4 + 1 unequal charges on the sphere S² with the Coulomb repulsion 1/r

5 classical particles lie on the unit sphere in ℝ³: 4 of kind A with charge q = 1 and 1 of kind B with charge q = 3. A pair at chord distance r has the energy qq′ times 1/r. Enclose the lowest total energy E₀.

Bounds are rounded outwards (lower ones down, upper ones up). Unless stated otherwise, gaps come from the printed bounds.

With t = x·y = 1 − r²/2, two unit charges have f(t) = 1/(2 − 2t)^(1/2). The zonal polynomials of S² are P₁ = t, P₂ = (3t² − 1)/2, P₃ = (5t³ − 3t)/2, P₄ = (35t⁴ − 30t² + 3)/8, … By the addition theorem, Σ_ij z_i z_j P_k(t_ij) ≥ 0 for any weights z.

First take z = q. Then any h = Σ c_k P_k ≤ f with c₁, c₂, … ≥ 0 gives E₀ ≥ [49c₀ − 13h(1)]/2, as Σq = 7 and Σq² = 13. That is the Delsarte–Yudin problem for M = 49/13 ≈ 3.769 equal particles. If their low multipoles vanished, a particle's partners would have Σ t^j = M⟨t^j⟩ − 1, with the uniform average ⟨t^j⟩, that is −1, 0.2564, … The best h of degree m touches f at the nodes t of their Gauss or Radau rule, with weights w, and proves 6.5 Σ w f. The table uses the unrounded t and w.
m | t (w) | f(t) | lower bound
1 | −13/36 (2.77) | 0.6061 | 10.909

A single h touches f at the same t for all pairs, whatever their charges. Instead give pairs of the kinds a and b their own h_ab = c_ab + Σ G_k[a, b] P_k ≤ f. If the matrices G_k are positive semidefinite, each multipole term T_k = ½ Σ_ij q_i q_j G_k[a_i, a_j] P_k(t_ij) is nonnegative, and E is a constant plus Σ_pairs qq′(f − h_ab) + Σ T_k. A certificate of degree 2, checked in interval arithmetic, is
h_AA = 0.76339 + 0.3792 P₁ + 0.1158 P₂
h_AB = 0.69871 + 0.2362 P₁ + 0.0266 P₂
The lone B has no pair of its own, and G_k[B, B] = 0.1472, 0.0062. The G_k pass an exact positivity test, with determinants 2.8×10⁻⁵, 1.0×10⁻⁵. The constant is qq′c_ab for each pair, less ½q² Σ_k G_k[a, a] for each particle:
E₀ ≥ 6 × 0.76339 + 12 × 0.69871 − 2 × 0.495 − 4.5 × 0.1534 = 11.28456.

Semidefinite programs give the best certificates. The middle columns are the dual optimum's nearest shell with at least 0.05 partners, as t (partners), and are uncertified.
degree | A around A | A around B | lower bound | seconds
1 | −0.052 (3) | −0.459 (4) | 11.160 | 0.07
2 | 0.1 (2.61) | −0.467 (4) | 11.2864 | 0.1
3 | 0.075 (2.63) | −0.393 (3.59) | 11.3058 | 0.1
6 | 0.075 (2.63) | −0.393 (3.59) | 11.3058 | 0.3
12 | 0.078 (2.62) | −0.395 (3.6) | 11.3059 | 0.6

The best of 800 numerical descents (point group C4v) has its nearest pairs in these ranges (up to four in a row).
pairs | t (partners) | energy of all such pairs
A around A | 0.2 (2), −0.59 (1) | 4.28921
A around B | −0.45 (4) | 7.04444
So 11.3059 ≤ E₀ ≤ 11.3337. Relative to the correlation energy (the 6.666 saved over random positions), the gap is 6.4% with a single h of degree 1, and with matrices 2.6% at degree 1, 0.71% at 2, 0.42% at 3, 0.42% at 6 and 0.42% at 12.

From unrounded values, the last gap comes from f − h on AA pairs (63%), T₃ (17%), T₂ (13%), f − h on AB pairs (5%) and other terms, each no larger (2% in all). In the degree-12 certificate, the top eigenvectors of G₁, G₂, …, times the charges, weight a B 1.82, 0.56, −1.18 times as much as an A, against the charge ratio 3.